Rydberg blockade on a 12-site fragment of the body-centred cubic lattice, at detuning Δ = 1.5

Among 12 atoms, the blockaded pairs are 1–3, 1–4, 2–3, 2–4, 3–5, 3–6, 4–5, 4–6, 4–7, 4–8, 5–9, 5–10, 6–9, 6–10, 7–10, 8–10, 9–11, 9–12. No such pair may be doubly excited. In units of half the Rabi frequency, H = −Σ σˣᵢ − Δk on the allowed configurations, where k counts excited atoms and Δ = 1.5. Bound the lowest energy E₀.

Bounds, including those on Hψ/ψ, ⟨k⟩ and the cliques' levels, are rounded outwards (lower ones down, upper ones up). Widths come from the printed bounds.

Keeping the blockade only inside the cliques {1}, {2,3}, {4,5}, {6}, {7,10}, {8}, {9,11}, {12} enlarges the space, which can only lower the energy. Each clique is then a superatom whose drive grows as √size, with lowest level −(1.5 + √(2.25 + 4×2))/2 > −2.351 and −(1.5 + √(2.25 + 4×1))/2 = −2, so E₀ ≥ −4×2.351 − 4×2 = −17.404.

Off-diagonal elements are ≤ 0, so E₀ ≥ min Hψ/ψ for any ψ > 0 (Barta). The N(k) configurations with k excitations leave at most F(k) atoms free to be excited. Take ψ = 1.45ᵏ. Then Hψ/ψ (last column) is lowest for an excited set that leaves the most free:
k | N | such a set | its free atoms | F | −k/1.45 − 1.5k − 1.45F ≥
0 | 1 | {} | {1…12} | 12 | −17.4
1 | 12 | {11} | {1…8,10,12} | 10 | −16.69
2 | 48 | {11,12} | {1…8,10} | 9 | −17.43
3 | 89 | {1,2,7} | {5,6,8,9,11,12} | 6 | −15.27
4 | 90 | {1,2,7,8} | {5,6,9,11,12} | 5 | −16.01
5 | 60 | {1,2,5,6,7} | {8,11,12} | 3 | −15.3
6 | 28 | {1,2,5,6,7,8} | {11,12} | 2 | −16.04
7 | 8 | {1,2,5,6,7,8,11} | {12} | 1 | −16.78
8 | 1 | {1,2,5,6,7,8,11,12} | {} | 0 | −17.52
So this ψ gives E₀ ≥ −17.52. From above, ψ = 2.2ᵏ weights the rows by N×4.84ᵏ ≈ 1, 58.1, 1124, 10,091, 49,388, 159,360, 359,940, 497,746, 301,136. The unrounded weights give ⟨k⟩ ≥ 6.585, so E₀ ≤ −(1.5 + 2/2.2)⟨k⟩ ≤ −15.86.

Now let ψ be any function of k. Barta gives E₀ ≥ −16.15 if every ratio r(k) = ψ(k+1)/ψ(k) has F(k)r(k) ≤ 16.15 − 1.5k − k/r(k−1). Rounding each down:
  r(0) = 16.15/12 → 1.345
  r(1) = (16.15 − 1.5 − 1/1.345)/10 → 1.39
  r(2) = (16.15 − 3 − 2/1.39)/9 → 1.301
  r(3) = (16.15 − 4.5 − 3/1.301)/6 → 1.557
  r(4) = (16.15 − 6 − 4/1.557)/5 → 1.516
  r(5) = (16.15 − 7.5 − 5/1.516)/3 → 1.783
  r(6) = (16.15 − 9 − 6/1.783)/2 → 1.892
  r(7) = (16.15 − 10.5 − 7/1.892)/1 → 1.95
and finally 16.15 − 12 − 8/1.95 ≈ 0.047 ≥ 0. This is a tridiagonal eigenproblem with squared off-diagonals (k+1)F(k) = 12, 20, 27, 24, 25, 18, 14, 8. Rayleigh's upper bound replaces F(k) by its mean (k+1)N(k+1)/N(k), giving 12, 2²×48/12 ≈ 16.0, 3²×89/48 ≈ 16.7, 4²×90/89 ≈ 16.2, 5²×60/90 ≈ 16.7, 6²×28/60 ≈ 16.8, 7²×8/28 ≈ 14.0, 8²×1/8 ≈ 8.00.

Or each excited atom brings its own factor:
atoms | neighbours | factor | true occupation ≈
11, 12 | 11: {9} | 1.85 | 0.80
1, 2, 7, 8 | 1: {3,4} | 1.85 | 0.80
3, 10 | 3: {1,2,5,6} | 0.39 | <0.0001
5, 6 | 5: {3,4,9,10} | 1.85 | 0.80
9 | 9: {5,6,11,12} | 0.39 | <0.0001
4 | 4: {1,2,5,6,7,8} | 0.39 | <0.0001
Of the 337 configurations, none is worse than the first of these three:
  none excited, all free: −8×1.85 − 4×0.39 ≥ −16.360
  {11,12} excited, {1…8,10} free: −3 − 2/1.85 − 6×1.85 − 3×0.39 ≥ −16.352
  {1,2,5,6,7,8,11,12} excited, none free: −12 − 8/1.85 ≥ −16.325
So E₀ ≥ −16.360, against −17.52 with one factor.

Barta's and Rayleigh's bounds, each optimized separately, with parameters counted after symmetry and widths relative to the 4.0007 that driving provably gains below −12:
  ψ(k), from the two tridiagonal eigenvalues (8 parameters): [−16.1426, −15.8743], 6.7%
  a factor per excited atom (6 parameters): [−16.3299, −16.0007], 8.2%
  × a function of k (13 parameters): [−16.0233, −16.0007], 0.56%
  × a factor per free atom (18 parameters): [−16.0027, −16.0007], 0.050%
  × second-neighbour pair factors (27 parameters, 0.1 s): [−16.0020, −16.0007], 0.032%
  eigenvector (all 337 configurations): [−16.0008, −16.0007]

Elsewhere ψ(k) gives [−2.72, −2.50] at Δ = −4, [−8.97, −7.58] at Δ = 0, [−19.37, −19.24] at Δ = 2 and [−160.40, −160.39] at Δ = 20. For large Δ the ends approach −8Δ − 8/Δ and −8Δ − 8.00/Δ.